Closed-walk bounds for the Γ-matrix Kitaev model on the doubly decorated square lattice, K = (1, 3)

Spins 3/2, each with five anticommuting Hermitian matrices Γ that square to 1, sit on the infinite square lattice with two extra sites in a row on every bond. Its 2D cell has five sites (A, B1 to B4), and B2(−1,0) is B2 shifted by (−1,0) cells. Each cell's six bonds form two symmetry classes:
class 1, K₁ = 1: A–B1, A–B2, A–B3, A–B4 (making four-arm stars)
class 2, K₂ = 3: B1–B2(−1,0), B3–B4(0,−1) (making dimers)
A site uses a different Γ for each of its bonds in H = Σ K ΓᵢΓⱼ. Bound the ground-state energy per site, e, without assuming a flux sector.

Bounds are rounded outwards (lower ones down, upper ones up), and any percentage after “over” down. Gaps come from the printed bounds.

Kitaev's mapping turns H into free Majorana fermions with conserved bond signs uᵢⱼ = −uⱼᵢ = ±1. For the best signs, e = −⟨|ε|⟩/2, averaged over the eigenvalues ε of Mᵢⱼ = iKuᵢⱼ. Row sums show |ε| ≤ 4. The moments μₙ = ⟨εⁿ⟩ count closed walks, and odd loops cancel against their reverses. Let w₁ be the mean product of iu around these loops, from −1 (π flux) to 1:
w₁: A–B2–B1(1,0)–A(1,0)–B4(1,0)–B3(1,1)–A(1,1)–B1(1,1)–B2(0,1)–A(0,1)–B3(0,1)–B4, one dodecagon a cell
With ΣK² = 4 at A and 10 at B1,
  μ₂ = 44/5
  μ₄ = 100
  μ₆ = 1192
  μ₈ = 73988/5
  μ₁₀ = 951944/5
  μ₁₂ = 12621512/5 + (1944/5)w₁
  μ₁₄ = 171462608/5 + (117936/5)w₁
  μ₁₆ = 2374480868/5 + 876096w₁

Cauchy–Schwarz gives e ≥ −√μ₂/2 ≥ −1.4833. An even polynomial that touches t = |ε| from above at 3/2 and 7/2 uses more:
  53361 + 36892t² − 2192t⁴ + 64t⁶ − 84000t = (2t − 3)²(2t − 7)²(121 + 40t + 4t²) ≥ 0.
Averaging gives 84000⟨|ε|⟩ ≤ 1175493/5 for any flux. So e ≥ −391831/280000 > −1.3994.

For a trial sector, take u = 1 along each bond as listed, but −1 on A(0,1)–B3(0,1), repeated by (1,1) and (1,−1). Then w₁ = −1, and this sector has μ₄ = 100 and μ₆ = 1192. Hölder's inequality gives e ≤ −√(μ₂³/μ₄)/2 ≤ −1.3052, and polynomials under |ε| of degree 8, 12, 16, 20 and 60 give −1.3305, −1.3398, −1.3577, −1.3588 and −1.3614. An uncertified band sum is −1.3616.

Any even polynomial above |ε| on [0, 4] bounds e from below once every loop is given its worst flux. A linear program picks one of each degree, and Sturm's theorem checks it. The last two columns describe the uncertified optimum.
degree | loop types | e ≥ | relative gap to −1.3614 | touches at t | w₁
2 | 0 | −1.4833 | 9.0% | 3.0 | –
4 | 0 | −1.4358 | 5.5% | 2.4, 4.0 | –
6 | 0 | −1.3987 | 2.7% | 1.3, 3.5 | –
8 | 0 | −1.3772 | 1.2% | 0.8, 3.2, 4.0 | –
10 | 0 | −1.3648 | 0.25% | 0.5, 3.1, 3.8 | –
12 | 1 | −1.3637 | 0.17% | 0.5, 3.0, 3.7, 4.0 | −1
14 | 1 | −1.3633 | 0.14% | 0.5, 3.0, 3.4, 3.8 | −1
16 | 1 | −1.3632 | 0.13% | 0.5, 2.9, 3.2, 3.8, 4.0 | −1
18 | 2 | −1.3631 | 0.12% | 0.5, 1.8, 3.0, 3.5, 3.8 | −1
20 | 2 | −1.3627 | 0.095% | 0.4, 0.9, 3.0, 3.4, 3.8, 4.0 | −1

The best lower bound is the table's entry for degree 20, from a separate polynomial that isn't printed. So −1.3627 ≤ e ≤ −1.3614. At degree 20, and using that two loops' signs can fix a third's, w₁ ≥ −0.17 would force e ≥ −1.3613, so over 58% of those dodecagons have π flux.